Anderson's cluster bound for the three-state quantum Potts model on the infinite chain

Each site is bonded to its two nearest neighbours. Each site has one of three colours. A bond with equal colours has energy J, and each change of one site's colour has amplitude −h. Enclose the ground-state energy per site, e₀, for
  J = −3; h = 3

Bounds are rounded outwards (lower ones down, upper ones up). Percentages come from the rounded numbers as printed.

The lattice contains an open chain of four sites, with bonds 1–2, 2–3, 3–4. Let K be the same model on this cluster, with J = −6; h = 3 on sites 1, 4 and 6 elsewhere. Its couplings total ΣJ = −18, Σh = 18, which is what H has for 6 sites, counting half of each bond at a site. The lattice's symmetries reach every site and every bond, so all copies of K add up to a multiple of H. Hence e₀ is at least K's lowest level divided by that number of sites.

No off-diagonal element is positive, so by Perron–Frobenius some ground state is nonnegative and has every symmetry. Up to the site permutation (1 4)(2 3), and renaming the colours, the amplitudes (with their weights) are ψ₁ on AAAA (3), ψ₂ on AAAB (12), ψ₃ on AABA (12), ψ₄ on AABB (6), ψ₅ on AABC (12), ψ₆ on ABAB (6), ψ₇ on ABAC (12), ψ₈ on ABBA (6), ψ₉ on ABBC (6), ψ₁₀ on ABCA (6). The weight w counts the configurations that share an amplitude. K is symmetric for the squared norm Σ wψ², and ⟨K⟩ = Σ wψ(Kψ)/Σ wψ². On the amplitudes, K acts as
  (Kψ)₁ = −18ψ₁ − 12ψ₂ − 24ψ₃
  (Kψ)₂ = −3ψ₁ − 15ψ₂ − 6ψ₄ − 6ψ₅ − 6ψ₆ − 6ψ₇ − 3ψ₈ − 3ψ₉
  (Kψ)₃ = −6ψ₁ − 12ψ₃ − 3ψ₄ − 3ψ₅ − 3ψ₆ − 3ψ₇ − 6ψ₈ − 6ψ₁₀
  (Kψ)₄ = −12ψ₂ − 6ψ₃ − 12ψ₄ − 18ψ₅
  (Kψ)₅ = −6ψ₂ − 3ψ₃ − 9ψ₄ − 6ψ₅ − 9ψ₇ − 6ψ₉ − 3ψ₁₀
  (Kψ)₆ = −12ψ₂ − 6ψ₃ − 18ψ₇
  (Kψ)₇ = −6ψ₂ − 3ψ₃ − 9ψ₅ − 9ψ₆ − 6ψ₉ − 3ψ₁₀
  (Kψ)₈ = −6ψ₂ − 12ψ₃ − 6ψ₈ − 6ψ₉ − 12ψ₁₀
  (Kψ)₉ = −6ψ₂ − 12ψ₅ − 12ψ₇ − 6ψ₈ − 6ψ₉
  (Kψ)₁₀ = −12ψ₃ − 6ψ₅ − 6ψ₇ − 12ψ₈
For any positive ψ, the lowest level is a weighted average of the entry-by-entry ratios Kψ/ψ, as the overlap of ψ with that nonnegative ground state shows. So the least ratio is a lower bound (Barta). ψ = (83, 64, 54, 66, 53, 44, 43, 50, 50, 43) gives Kψ = (−3558, −2745, −2322, −2838, −2274, −1866, −1848, −2148, −2136, −1824), so e₀ ≥ (−43)/6 = −43/6 ≥ −7.1667.

For an upper bound, give every site the unnormalized amplitudes (1, 1, 1). Two colours agree with probability 1/3, and the operator that sums all changes of a site's colour has the mean 2. With 1 bond per site, e₀ ≤ −3·(1/3) − 3·2 = −7.

Hence −7.1667 ≤ e₀ ≤ −7, a gap of 2.8% of the trial energy's depth below the spectrum's mean (at −1).